Three lower bounds compared for a three-term power-law potential in three dimensions

(a) A particle in three dimensions has H = −∇² + V with V = r³/4 + r/4 + 2/r² (ħ²/2m = 1). E₀ is its lowest energy. Bound E₀ by a solvable potential, by a factorization and by Temple's inequality.
(b) As in (a), with V = r³ + r/4 + 2/r².

Bounds are rounded outwards (lower ones down, upper ones up), and energy variances are rounded up. Gaps, percentages and ratios of misses come from the rounded numbers as printed.

(a) The ground state has no node, so work among radial states. Here ∇²ψ = ψ″ + 2ψ′/r, with weight r².

The isotonic potential V₀ = 25r²/36 + 2/r² has levels eₙ = (5/6)(4n + 5). Since
  V − V₀ + 10/27 = r³/4 − 25r²/36 + r/4 + 10/27 = (r − 5/3)²(r/4 + 2/15) + r²/180 ≥ 0
min–max gives E₀ ≥ 25/6 − 10/27 = 205/54.

For real W(r), integrating ‖ψ′ + Wψ‖² by parts gives H = A†A + U, with A = d/dr + W and U = V + div W − W², where div W = W′ + 2W/r (it is enough to treat ψ that vanish near r = 0). As A†A ≥ 0, E₀ ≥ inf U, and a number lies under U if the difference can be written with no negative term. With W = kr + b + a/r, U = r³/4 − k²r² + (1/4 − 2bk)r − 2ak − b² + 3k + (2b − 2ab)/r + (−a² + a + 2)/r², and inf U is largest near a = −0.711, b = −0.531 and k = 1.08. For W = 27r/25 − 27/50 − 7/(10r),
  div W = 81/25 − 27/(25r) − 7/(10r²) and W² = 729r²/625 − 729r/625 − 3051/2500 + 189/(250r) + 49/(100r²)
  U = r³/4 − 729r²/625 + 3541r/2500 + 11151/2500 − 459/(250r) + 81/(100r²)
  r²(U − 4881/1250) = r⁵/4 − 729r⁴/625 + 3541r³/2500 + 1389r²/2500 − 459r/250 + 81/100 = (r − 2)²[(r − 1)²(r/4 + 2202/23125) + (441/1850)(r − 68/105)²] + (73/2500)(r − 1)² ≥ 0
so E₀ ≥ 4881/1250 > 3.904.

Let E₁ be the next level in this sector. The isotonic potential V₀ = r² + 2/r² has levels eₙ = 4n + 5. Since
  V − V₀ + 7/4 = r³/4 − r² + r/4 + 7/4 = (r − 5/2)²(r/4 + 7/32) + (1/32)(r − 7/2)² ≥ 0
min–max gives E₁ ≥ 9 − 7/4 = 29/4. If E₁ ≥ ρ, then (H − E₀)(H − ρ) ≥ 0, so a state of mean energy η < ρ and variance σ² gives Temple's bounds η − σ²/(ρ − η) ≤ E₀ ≤ η.

For ψ = φ = r^(7/2) e^(−3r), (H + 9)ψ = (r³/4 + r/4 + 27/r − 55/(4r²))φ. Averaging over the normalized φ², ⟨rⁿ⁺¹⟩/⟨rⁿ⟩ = (n + 10)/6, so ⟨1/r⁴⟩ = 3/7, ⟨1/r³⟩ = 3/7, ⟨1/r²⟩ = 1/2, ⟨1/r⟩ = 2/3, ⟨r⟩ = 5/3, ⟨r²⟩ = 55/18, ⟨r³⟩ = 55/9, ⟨r⁴⟩ = 715/54 and ⟨r⁶⟩ = 25025/324. Then
  (ψ, (H + 9)ψ) = ⟨r³/4 + r/4 + 27/r − 55/(4r²)⟩ = 55/36 + 5/12 + 18 − 55/8 = 941/72
  ‖(H + 9)ψ‖² = ⟨r⁶/16 + r⁴/8 + 217r²/16 − 55r/8 + 27/2 − 55/(8r) + 729/r² − 1485/(2r³) + 3025/(16r⁴)⟩ = 25025/5184 + 715/432 + 11935/288 − 275/24 + 27/2 − 55/12 + 729/2 − 4455/14 + 9075/112 = 895247/5184
so η = −9 + 941/72 = 293/72 and σ² = 895247/5184 − (941/72)² = 4883/2592. Thus E₀ ≥ 293/72 − (4883/2592)/(29/4 − 293/72) = 57331/16488 > 3.477.

So 3.904 ≤ E₀ ≤ 4.070, a gap of 8.7% of the zero-point energy (1.91). Numerically (uncertified) E₀ ≈ 3.9616. On the same scale the lower bounds 3.796, 3.904 and 3.477 miss it by 8.7%, 3.0% and 25%, and the upper by 5.7%. Here the factorization comes 0.1656/0.0576 ≈ 2.9 times closer than the solvable potential.

(b) The isotonic potential V₀ = 9r²/4 + 2/r² has levels eₙ = (3/2)(4n + 5). Since
  V − V₀ + 4/3 = r³ − 9r²/4 + r/4 + 4/3 = r(r − 3/2)² + (3/4)(r − 4/3)² ≥ 0
min–max gives E₀ ≥ 15/2 − 4/3 = 37/6.

With W = kr + b + a/r, U = r³ − k²r² + (1/4 − 2bk)r − 2ak − b² + 3k + (2b − 2ab)/r + (−a² + a + 2)/r², and inf U is largest near a = −0.681, b = −0.779 and k = 1.88. For W = 11r/6 − 2/3 − 3/(4r),
  div W = 11/2 − 4/(3r) − 3/(4r²) and W² = 121r²/36 − 22r/9 − 83/36 + 1/r + 9/(16r²)
  U = r³ − 121r²/36 + 97r/36 + 281/36 − 7/(3r) + 11/(16r²)
  r²(U − 461/72) = r⁵ − 121r⁴/36 + 97r³/36 + 101r²/72 − 7r/3 + 11/16 = (r − 3/2)²[(r − 3/5)²(r + 856/1035) + (49/4140)(r − 19/70)²] + 1/64 ≥ 0
so E₀ ≥ 461/72 > 6.40.

With the same comparison to V₀ = 9r²/4 + 2/r², min–max gives E₁ ≥ 27/2 − 4/3 = 73/6.

For ψ = φ = r² e^(−3r), (H + 9)ψ = (r³ + r/4 + 18/r − 4/r²)φ. Averaging over the normalized φ², ⟨rⁿ⁺¹⟩/⟨rⁿ⟩ = (n + 7)/6, so ⟨1/r⁴⟩ = 18/5, ⟨1/r³⟩ = 9/5, ⟨1/r²⟩ = 6/5, ⟨1/r⟩ = 1, ⟨r⟩ = 7/6, ⟨r²⟩ = 14/9, ⟨r³⟩ = 7/3, ⟨r⁴⟩ = 35/9 and ⟨r⁶⟩ = 385/27. Then
  (ψ, (H + 9)ψ) = ⟨r³ + r/4 + 18/r − 4/r²⟩ = 7/3 + 7/24 + 18 − 24/5 = 633/40
  ‖(H + 9)ψ‖² = ⟨r⁶ + r⁴/2 + 577r²/16 − 8r + 9 − 2/r + 324/r² − 144/r³ + 16/r⁴⟩ = 385/27 + 35/18 + 4039/72 − 28/3 + 9 − 2 + 1944/5 − 1296/5 + 288/5 = 277741/1080
so η = −9 + 633/40 = 273/40 and σ² = 277741/1080 − (633/40)² < 6.74. Thus E₀ ≥ 273/40 − 6.74/(73/6 − 273/40) > 5.56.

So 6.40 ≤ E₀ ≤ 6.83, a gap of 13% of the zero-point energy (3.27). Numerically (uncertified) E₀ ≈ 6.501. On the same scale the lower bounds 6.16, 6.40 and 5.56 miss it by 10%, 3.1% and 29%, and the upper by 10%. Here the factorization comes 0.341/0.101 ≈ 3.4 times closer than the solvable potential.